TM gap above band 3 of a hexagonal photonic crystal of round rods, with plane group p3m1

Light in the plane of an infinite crystal obeys −∇²E = (2πν)² εE, for the field perpendicular to the plane, where ν is 1 over the vacuum wavelength. The cell is spanned by two unit vectors 120° apart. With centres in fractional coordinates, ε = 12 in discs of radius 0.06 centred at (0.2, 0.4), (0.2, 0.8) and (0.6, 0.8); and ε = 1 elsewhere. Bound max ν₃(k) and min ν₄(k) over the Brillouin zone.

Bounds, including that on |k|, are rounded outwards (lower ones down, upper ones up). So are the percentages that bound gap/midgap, which come from the printed bounds on ν.

Wave vectors are listed in the reciprocal basis, so exp(2πi G·r) is periodic for integers G = (h, j), and |G|² = (4/3)[h² + hj + j²]. The discs fill f = 3×π×0.06²/(√3/2) ≈ 0.03918 of the cell. So ε has mean 1.431 and Fourier coefficients 11 × f F S, where F = 2J₁(x)/x at x = 2π|G| × radius, and S is the mean of exp(−2πi G·r) over the centres. These are the first few, with each entry calculated from unrounded values:

G | G² | x | F | S | coefficient
(1, 0) | 4/3 | 0.44 | 0.976 | −0.064 − 0.438i | −0.027 − 0.184i
(1, 1) | 4 | 0.75 | 0.931 | −0.206 | −0.083
(2, 0) | 16/3 | 0.87 | 0.908 | −0.436 − 0.709i | −0.171 − 0.277i
(2, 1) | 28/3 | 1.15 | 0.843 | 0.539 | 0.196
(3, 0) | 12 | 1.31 | 0.801 | −0.436 + 0.709i | −0.151 + 0.245i
(2, 2) | 16 | 1.51 | 0.741 | 0.539 | 0.172
(3, 1) | 52/3 | 1.57 | 0.722 | −0.206 | −0.064

Write [g] for a function's matrix in the kept plane waves. Ritz's method, with [ε], gives upper bounds. By Cauchy–Schwarz, multiplication by a positive g is at least the operator that is [1/g]⁻¹ on those waves and 0 on the rest. Apply that to g = c − ε, with a constant c > 12. The omitted waves then decouple and see ε = c. So replacing [ε] by c − [1/g]⁻¹ gives lower bounds, so long as each omitted wave has |k + G|² ≥ cν².

Symmetry and time reversal leave 1/12 of the zone, a triangle with corners Γ = (0, 0), M = (1/2, 0) and K = (1/3, 1/3). There |k| ≤ 0.667, so c = (least omitted |G| − 0.667)²/0.97², rounded down, serves up to ν = 0.97. Where a coarse search puts the edges:

waves | next G² | c | ν₃ at Γ | ν₄ at M | time
13 | 16/3 | 2.86 | ≤ 0.774, no lower bound | ≤ 0.887, no lower bound | 4 ms
43 | 52/3 | 12.9 | [0.543, 0.738] | [0.763, 0.862] | 11 ms
121 | 48 | 41.6 | [0.698, 0.715] | [0.8416, 0.8495] | 54 ms
349 | 388/3 | 121 | [0.7092, 0.7124] | [0.8462, 0.8476] | 0.9 s

With 349 waves, the symmetry points and corners have:

k | vacuum ν² | ν₃ | ν₄
Γ | 0, 4/3 (×6) | [0.709, 0.713] | [0.905, 0.908]
M | 1/3 (×2), 1 (×2) | [0.689, 0.693] | [0.846, 0.848]
K | 4/9 (×3), 16/9 (×3) | [0.590, 0.592] | [0.858, 0.861]

The quadratic form is convex in k. So on a triangle, the top Ritz value in the centre's three lowest states is greatest at a corner, and bounds ν₃ from above. Five triangles give ν₃ ≤ 0.7300:

corners | its ν there
Γ, (1/8, 0), (1/12, 1/12) | 0.7226, 0.7110, 0.7102
(1/12, 1/12), (1/4, 0), (1/6, 1/6) | 0.7134, 0.7108, 0.6919
(1/8, 0), (1/4, 0), (1/12, 1/12) | 0.7110, 0.7055, 0.7119
(1/6, 1/6), M, K | 0.7024, 0.7300, 0.6058
(1/4, 0), M, (1/6, 1/6) | 0.7097, 0.7018, 0.6960

For ν₄, take the lower-bound form, replace it by its tangent in k at the centre, and add a large penalty, of rank three, on its own three lowest states there. The least eigenvalue is then at most ν₄², and concave in k, so it's least at a corner. Five triangles give ν₄ ≥ 0.8212:

corners | its ν there
Γ, (1/4, 0), (1/6, 1/6) | 0.8819, 0.8701, 0.8558
(1/6, 1/6), (1/3, 1/12), K | 0.8584, 0.8462, 0.8329
(1/4, 0), (1/3, 1/12), (1/6, 1/6) | 0.8701, 0.8503, 0.8664
(1/4, 0), M, (1/3, 1/12) | 0.8649, 0.8312, 0.8529
(1/3, 1/12), M, K | 0.8476, 0.8212, 0.8289

Now bisect the worst cell repeatedly, each half keeping its parent's bound if that is better.

triangles | max ν₃ ≤ | min ν₄ ≥ | gap/midgap ≥ | time
1 + 1 | 0.8287 | 0.7891 | not proved | 0.3 s
5 + 5 | 0.7300 | 0.8212 | 11.7% | 2.4 s
20 + 20 | 0.7124 | 0.8453 | 17.0% | 9.9 s
20 + 80 | 0.7124 | 0.8462 | 17.1% | 30 s

So 0.7124 < ν < 0.8462 has no TM mode. Conversely ν₃ ≥ 0.7092 at Γ and ν₄ ≤ 0.8476 at M, which encloses both edges and limits the ratio to 17.8%. Before rounding, the cutoff's uncertainty in those two levels makes up nearly all of the enclosures' combined width. Those two Ritz states hold 77% and 29% of their electric energy where ε = 12.

TE modes fill this gap: band 2 runs from below 0.567 at M to above 0.969 at Γ.

With 151 waves and other sizes:

radius | max ν₃ | min ν₄
0.045 | [0.802, 0.836] | [0.885, 0.899]
0.055 | [0.727, 0.750] | [0.853, 0.864]
0.065 | [0.666, 0.683] | [0.828, 0.836]
0.075 | [0.614, 0.629] | [0.806, 0.814]

Raising ε anywhere lowers every frequency, so 0.75 < ν < 0.828 stays free of TM modes even if each radius errs independently by up to 0.005.